Is the CCSD density matrix that of any state? The H₅⁻ bipyramid at 1.6 Å, (6e, 5o)

The 5 protons form a trigonal bipyramid (apexes last), whose edges all have the length 1.6 Å. H is the Coulomb Hamiltonian of 6 electrons in the 5 natural orbitals of a ¹A₁ CASSCF/6-31G solution. This finite model is defined by its integrals in double precision, and its lower bounds say nothing about the continuum.

Orbitals (C2v labels; main atomic weights):
1 (a₁): σ; H1 1s 43%, H4/H5 1s 35%
2 (b₂): nonbonding; H4/H5 1s 97%
3 (a₁): σ*; H2/H3 1s 72%, H1 1s 22%
4 (b₁): σ*
5 (a₁): σ*; H4/H5 1s 62%, H1 1s 33%

The determinant Φ with occupations |22200⟩ lies at −2.2889 hartree. E is H's lowest singlet eigenvalue, in millihartree (mEh) from there, and −E will be called the correlation energy. Which positivity conditions do the CCSD moments break, and does that take the CCSD energy below E?

Energy bounds are rounded outwards (lower ones down, upper ones up), and the Hartree–Fock, MP2, CCSD and CCSD(T) energies towards E. The bounds' gaps, and the percentages that follow, come from the printed numbers.

⟨H⟩ is linear in the one- and two-electron density matrices (the moments), so its minimum under conditions that every state obeys is a lower bound, here certified in interval arithmetic. The minimizing moments are called the optimum. With annihilators a, occupations n = a†a and their total N, ⟨B†B⟩ ≥ 0 for any linear combination B of monomials aa (D), a†a† (Q) or a†a (G). For aaa (T1) or a†aa (T2), the three-electron terms cancel in ⟨B†B + BB†⟩ ≥ 0. The moments are spin-invariant, and obey the sum rules ⟨X(N − 6)⟩ = ⟨XS_z⟩ = 0 for X = 1 or a†a.

Full CI (19 ¹A₁ functions) gives a state Ψ with the leading weights |22200⟩ 0.502, |22020⟩ 0.407, |20022⟩ 0.035, |20202⟩ 0.028, |12102⟩ 0.0084, |22002⟩ 0.0049. Another singlet lies only about 14 mEh higher, so an optimum may resemble a mixture of states more than Ψ. Ψ proves E ≤ −166.225 and is numerically exact, so a lower bound's gap to that is its own slack. MP2, CCSD (iterated from the CISD amplitudes) and CCSD(T) are floating-point values for the same H, on the restricted Hartree–Fock solution that Φ relaxes to. Its HOMO–LUMO gap is 0.23 hartree. In mEh from Φ, it lies at −9.875, MP2 at −68.663, CCSD at −159.771 and CCSD(T) at −162.800.

The CCSD moments are symmetrized matrix elements between its left (Λ) and right states. They obey the sum rules and give its energy, but since the two states differ, squares need not be positive. Like the optima, they are uncertified. In this selection, n with no arrow counts both spins, and S is an orbital's spin.
rounded mean of | Ψ | CCSD | DQG+T1+T2 | DQG
n₁ | 1.966 | 1.978 | 1.961 | 1.893
n₂ | 1.872 | 1.890 | 1.867 | 1.746
n₃ | 1.085 | 1.176 | 1.080 | 1.038
n₄ | 0.903 | 0.814 | 0.910 | 0.977
n₅ | 0.174 | 0.141 | 0.182 | 0.346
a†₄↑a†₄↓a₃↓a₃↑ | −0.486 | −0.486 | −0.476 | −0.350
a†₅↑a†₅↓a₂↓a₂↑ | −0.238 | −0.226 | −0.233 | −0.265
a†₅↑a†₅↓a₁↓a₁↑ | −0.082 | −0.079 | −0.083 | −0.070
S₁·S₃ | −0.007 | −0.007 | −0.008 | −0.028

An eigenvalue is the least value of a condition's mean square over B with coefficients of norm 1. For the CCSD moments:
condition | eigenvalue | its operator B
D | −0.0021 | 0.67 a₄↓a₄↑ + 0.52 a₃↓a₃↑ − 0.50 a₅↓a₅↑ − 0.12 a₂↓a₂↑ + …
Q | −0.0073 | 0.74 a†₂↑a†₂↓ − 0.32 a†₃↑a†₃↓ − 0.28 a†₁↑a†₃↓ + 0.28 a†₁↓a†₃↑ + 0.24 a†₁↑a†₁↓ + …
G | −0.0020 | 0.65 a†₁↑a₅↑ + 0.65 a†₁↓a₅↓ − 0.26 a†₃↑a₅↑ − 0.26 a†₃↓a₅↓ + …
T1 | −0.0049 | 0.66 a₅↑a₂↓a₂↑ − 0.43 a₅↑a₃↓a₃↑ − 0.38 a₅↑a₄↓a₄↑ + 0.32 a₄↓a₄↑a₃↑ − 0.19 a₅↑a₁↓a₁↑ + …
T2 | −0.020 | 0.57 a†₃↓a₄↓a₄↑ − 0.42 n₄↑a₃↑ − 0.42 n₄↓a₃↑ + 0.34 n₃↓a₃↑ + 0.27 a†₁↓a₂↓a₂↑ + …

CCSD violates Q, for example on orbitals 1 [σ], 2 [nonbonding] and 3, 5 [σ*]. Take B₁ = a†₅↑a†₅↓, B₂ = a†₂↑a†₂↓ and B₃ = a†₁↑a†₃↓.
rounded mean of | Ψ | CCSD
B₁†B₁ = (1−n₅↑)(1−n₅↓) = 1 − n₅↑ − n₅↓ + n₅↑n₅↓ | 0.9104 | 0.9291
B₂†B₂ = (1−n₂↑)(1−n₂↓) = 1 − n₂↑ − n₂↓ + n₂↑n₂↓ | 0.0642 | 0.0549
B₃†B₃ = (1−n₁↑)(1−n₃↓) = 1 − n₁↑ − n₃↓ + n₁↑n₃↓ | 0.0103 | 0.0052
B₁†B₂ = a₅↓a₅↑a†₂↑a†₂↓ = a†₂↑a†₂↓a₅↓a₅↑ | −0.2377 | −0.2262
B₁†B₃ = a₅↓a₅↑a†₁↑a†₃↓ = a†₁↑a†₃↓a₅↓a₅↑ | −0.0473 | −0.0427
B₂†B₃ = a₂↓a₂↑a†₁↑a†₃↓ = a†₁↑a†₃↓a₂↓a₂↑ | 0.0092 | 0.0146
For B = B₁ + 4B₂ − 3B₃, the last column gives ⟨B†B⟩ = 0.9291 + 16×0.0549 + 9×0.0052 − 8×0.2262 + 6×0.0427 − 24×0.0146 = −0.0495, against 0.1917 in Ψ.

CCSD violates G, for example on orbitals 1 [σ] and 3, 5 [σ*]. Take B₁ = a†₁↑a₅↓, B₂ = a†₃↑a₅↓ and B₃ = a†₅↑a₅↓.
rounded mean of | Ψ | CCSD
B₁†B₁ = (1−n₁↑)n₅↓ = n₅↓ − n₁↑n₅↓ | 0.0134 | 0.0097
B₂†B₂ = (1−n₃↑)n₅↓ = n₅↓ − n₃↑n₅↓ | 0.0479 | 0.0068
B₃†B₃ = (1−n₅↑)n₅↓ = n₅↓ − n₅↑n₅↓ | 0.0027 | 0.0002
B₁†B₂ = −n₅↓a†₃↑a₁↑ | 0.0117 | 0.0081
B₁†B₃ = −n₅↓a†₅↑a₁↑ | 0.0001 | −0.0017
B₂†B₃ = −n₅↓a†₅↑a₃↑ | −0.0016 | −0.0001
For B = B₁ − B₂ + B₃, the last column gives ⟨B†B⟩ = 0.0097 + 0.0068 + 0.0002 − 2×0.0081 − 2×0.0017 + 2×0.0001 = −0.0027, against 0.0440 in Ψ.

CCSD violates T1, for example on orbitals 1 [σ] and 4, 5 [σ*]. Take B₁ = a₄↑a₁↓a₁↑ and B₂ = a₅↓a₄↑a₁↑ (braces are anticommutators).
rounded mean of | Ψ | CCSD
{B₁†, B₁} = n₁↑n₁↓n₄↑ + (1−n₁↑)(1−n₁↓)(1−n₄↑) = 1 − n₁↑ − n₁↓ − n₄↑ + n₁↑n₁↓ + n₁↑n₄↑ + n₁↓n₄↑ | 0.4461 | 0.4098
{B₂†, B₂} = n₁↑n₄↑n₅↓ + (1−n₁↑)(1−n₄↑)(1−n₅↓) | 0.0359 | 0.0002
{B₁†, B₂} = −[n₁↑n₄↑ − (1−n₁↑)(1−n₄↑)]a†₁↓a₅↓ = (1 − n₁↑ − n₄↑)a†₁↓a₅↓ | −0.0133 | 0.0185
In the last column the cross term's size exceeds the Cauchy–Schwarz limit √(0.4098×0.0002) = 0.0091. For B = B₁ − 15B₂, ⟨B†B + BB†⟩ = 0.4098 + 225×0.0002 − 30×0.0185 = −0.1002, against 8.9226 in Ψ.

CCSD violates T2, for example on orbitals 2 [nonbonding] and 3, 4 [σ*]. Take B₁ = a†₄↓a₃↓a₃↑, B₂ = n₂↑a₄↑ and B₃ = n₄↓a₄↑, with {B₁†, B₂} = 0.
rounded mean of | Ψ | CCSD
{B₁†, B₁} = n₃↑n₃↓(1−n₄↓) + (1−n₃↑)(1−n₃↓)n₄↓ = n₄↓ + n₃↑n₃↓ − n₃↑n₄↓ − n₃↓n₄↓ | 0.9811 | 0.9881
{B₂†, B₂} = n₂↑n₄↑ + n₂↑(1−n₄↑) | 0.9358 | 0.9451
{B₃†, B₃} = n₄↑n₄↓ + (1−n₄↑)n₄↓ | 0.4517 | 0.4072
{B₁†, B₃} = a†₃↑a†₃↓a₄↓a†₄↓a₄↓a₄↑ = a†₃↑a†₃↓a₄↓a₄↑ | −0.4861 | −0.4859
{B₂†, B₃} = n₂↑n₄↑n₄↓ + n₂↑(1−n₄↑)n₄↓ = n₂↑n₄↓ | 0.4159 | 0.4071
For B = 4B₁ − 4B₂ + 9B₃, the last column gives ⟨B†B + BB†⟩ = 16×0.9881 + 16×0.9451 + 81×0.4072 − 72×0.4859 − 72×0.4071 = −0.3816, against 2.3141 in Ψ.

The lower bounds L are:
conditions | L | gap over −E | seconds
DQ | −244.203 | 47% | 0.04
DQG | −184.719 | 11% | 0.04
DQG+T1 | −170.640 | 2.7% | 0.07
DQG+T1+T2 | −166.466 | 0.14% | 0.2
Each comes with an identity ⟨H⟩ − L = a sum of squares, which holds for any moments that obey the sum rules. Split by condition, the certificates found give, in mEh:
certificate | moments | D | Q | G | T1 | T2 | rounding | ⟨H⟩ − L
DQ | Ψ | 30.058 | 47.918 | – | – | – | 0.002 | 77.978
DQ | CCSD | 34.435 | 49.997 | – | – | – | 0.000 | 84.432
DQG | Ψ | 1.333 | 4.149 | 13.010 | – | – | 0.002 | 18.494
DQG | CCSD | 1.931 | 6.583 | 16.434 | – | – | 0.000 | 24.948
DQG+T1 | Ψ | 0.000 | 0.567 | 2.089 | 1.758 | – | 0.001 | 4.415
DQG+T1 | CCSD | 0.000 | 2.848 | 2.893 | 5.128 | – | 0.000 | 10.869
DQG+T1+T2 | Ψ | 0.000 | 0.012 | 0.000 | 0.104 | 0.124 | 0.001 | 0.241
DQG+T1+T2 | CCSD | 0.000 | 1.707 | 0.000 | 1.364 | 3.625 | −0.001 | 6.695

CCSD is at least 6.454 mEh above E (about 3.9% of −E), although no state has its moments. CCSD(T) is at least 3.425 mEh above E (about 2.1% of −E). MP2 is at least 97.562 mEh above E (about 59% of −E).